Pairing of 26 active spin-½ fermions in momentum shells of a periodic square: quasi-spin bounds

Above six frozen levels, the model keeps four levels at ε = 0, 1, 4, 7 (in model units), with room for Ω = 4, 8, 8, 4 time-reversed pairs. All 26 spin-½ fermions are paired (seniority 0). With p_j pairs in level j, and S₊ = Σ S_j₊ creating a pair in any state,
H = 2 p₂ + 8 p₃ + 14 p₄ − G S₊S₋, G = 1.5.
Bound the lowest energy E in this sector.

Bounds are rounded outwards (lower ones down, upper ones up), and the terms that go into them to the safe side. Gaps come from the printed numbers, unless stated otherwise.

The levels are quasi-spins 2, 4, 4, 2, with S_j₊S_j₋ = p_j(Ω_j − p_j + 1). The Fermi sea p = (4, 8, 1, 0) gives E ≤ 24 − 1.5·(4·1 + 8·1 + 1·8) = −6. The total quasi-spin is ≤ 12, so its Casimir gives S₊S₋ ≤ 13·12 = 156 and E ≥ 24 − 1.5·156 = −210. The state φ that attains 156 fills each level to 13/24, and has energy (13/24)·136 − 234 ≤ −160.3.

Cauchy–Schwarz. Here the hole ordering S₊S₋ = S₋S₊ + 2 does better. With weights w = 0.18, 0.31, 0.33, 0.18 of sum 1, S₋S₊ ≤ Σ S_j₋S_j₊/w_j, so H ≥ Σ f_j(p_j) − 3 with convex f_j:
f₁ = −(1.5/0.18)(p + 1)(4 − p), increments −16.7, 0, 16.7, 33.3
f₂ = 2 p − (1.5/0.31)(p + 1)(8 − p), increments −27.0, −17.4, −7.7, 2.0, 11.7, 21.4, 31.0, 40.7
f₃ = 8 p − (1.5/0.33)(p + 1)(8 − p), increments −19.3, −10.2, −1.1, 8.0, 17.1, 26.2, 35.3, 44.4
f₄ = 14 p − (1.5/0.18)(p + 1)(4 − p), increments −2.7, 14.0, 30.7, 47.3
The 13 smallest increments end at 14.0 (next: 16.7) and give p = (2, 5, 4, 2), so E ≥ −50 − 77.1 − 58.91 − 22 − 3 ≥ −211.1.

Pair vibrations (RPA). Close the lowest two levels, with twelve pairs and energy 16. Let b = S_j₋/√Ω_j above and S_j₊/√Ω_j below. Then b†b is at most the number of excitations and [b, b†] ≤ 1, so Bogoliubov's sum of squares for true bosons, if stable, still bounds H from below. Give the bosons the coupling 0.15, and bound the other 1.35 of G by the Casimir. The modes solve
4/z + 8/(z − 2) + 8/(8 − z) + 4/(14 − z) = 1/0.15.
At z = 5.46 the left side is at most 0.733 + 2.313 + 3.150 + 0.469 < 1/0.15, so this chemical potential is stable, and the roots below that are ≤ 0.39 and 4.71. Their shifts from the closed levels give the zero-point energy, and the extra pair counts at the chemical potential, so E ≥ 16 + 5.46 − (0.39 − 0) − (4.71 − 2) − 1.35·156 ≥ −192.3.

Barta. No off-diagonal element of H is positive, so E is at least the least local energy Hψ/ψ of any ψ > 0. With the amplitude Π x_j^p_j on each placement of the 13 pairs, Hψ/ψ = Σ 2ε_j p_j − G[13 + (Σ p_j/x_j)(Σ (Ω_j − p_j) x_j)]. For x = 1, 0.95, 0.8, 0.69, the five lowest of the 180 fillings p and the highest are
(4, 8, 1, 0): 24 − 1.5·(13 + 13.6711·8.36) ≥ −166.94
(0, 1, 8, 4): 122 − 1.5·(13 + 16.8498·10.65) ≥ −166.68
(1, 0, 8, 4): 120 − 1.5·(13 + 16.7972·10.6) ≥ −166.58
(4, 7, 2, 0): 30 − 1.5·(13 + 13.8685·8.51) ≥ −166.54
(3, 8, 2, 0): 32 − 1.5·(13 + 13.9211·8.56) ≥ −166.25
(1, 8, 0, 4): 72 − 1.5·(13 + 15.2182·9.4) ≥ −162.08
So E ≥ −166.94.

Two-level pieces. Write H as a sum of three pieces, each with one step of the spectrum and a share of G, so that E is at least the sum of their minima. With q pairs above level k, a piece is tridiagonal in q, for two quasi-spins that Perron–Frobenius makes maximal.
k | piece | quasi-spins | q | lowest ≥
1 | 2 q − 0.18 S₊S₋ | 2, 10 | 9 to 13 | −7.18
2 | 6 q − 0.765 S₊S₋ | 6, 6 | 1 to 12 | −83.39
3 | 6 q − 0.555 S₊S₋ | 10, 2 | 0 to 4 | −75.92
Piece 1 has diagonal (−2.16, −0.88, 1.12, 3.84, 7.28) and off-diagonal −0.18·(√440, √660, √648, √416). Shifted by 7.18, its pivots are 5.02, 3.46, 2.12, 1.12, 2.4 > 0.
Piece 3 has diagonal (−57.72, −56.16, −52.38, −46.38, −38.16) and off-diagonal −0.555·(√416, √648, √660, √440). Shifted by 75.92, its pivots are 18.2, 12.7, 7.85, 3.63, 0.46 > 0.
Summing all three, E ≥ −166.49.

The projected BCS state (S₁₊ + 0.95 S₂₊ + 0.8 S₃₊ + 0.68 S₄₊)¹³|0⟩/13! has a squared norm of about 54392, the t¹³ coefficient of (1 + t)⁴ (1 + 0.9025 t)⁸ (1 + 0.64 t)⁸ (1 + 0.4624 t)⁴. It has ⟨p⟩ ≈ 2.48, 4.77, 4.06, 1.69 and, from unrounded values, Σ 2ε_j⟨p_j⟩ ≤ 65.6785 and ⟨S₊S₋⟩ ≥ 153.34983, so E ≤ 65.6785 − 1.5·153.34983 ≤ −164.346. Barta's least and greatest local energies Hψ/ψ for a converged ψ > 0 (180 components, 20 ms) give −164.349 ≤ E ≤ −164.348, with ⟨p⟩ ≈ 2.49, 4.76, 4.07, 1.69. That upper bound is a gain of 158.348 on the sea, of which this projected state misses 0.0013%.

The column G = 1.5 gives the gap from each lower bound above to −164.348, as a share of that gain. The other two use their own gains, and retuned, unrounded bounds.
method | G = 0.375 | G = 1.5 | G = 6 | time
Casimir | 207% | 29% | 6.3% | <1 ms
Cauchy–Schwarz | 76% | 30% | 25% | 40 ms
bosons | 100% | 18% | 4.0% | 60 ms
Barta | 34% | 1.6% | 0.081% | 30 ms
two-level pieces | 32% | 1.4% | 0.071% | 30 ms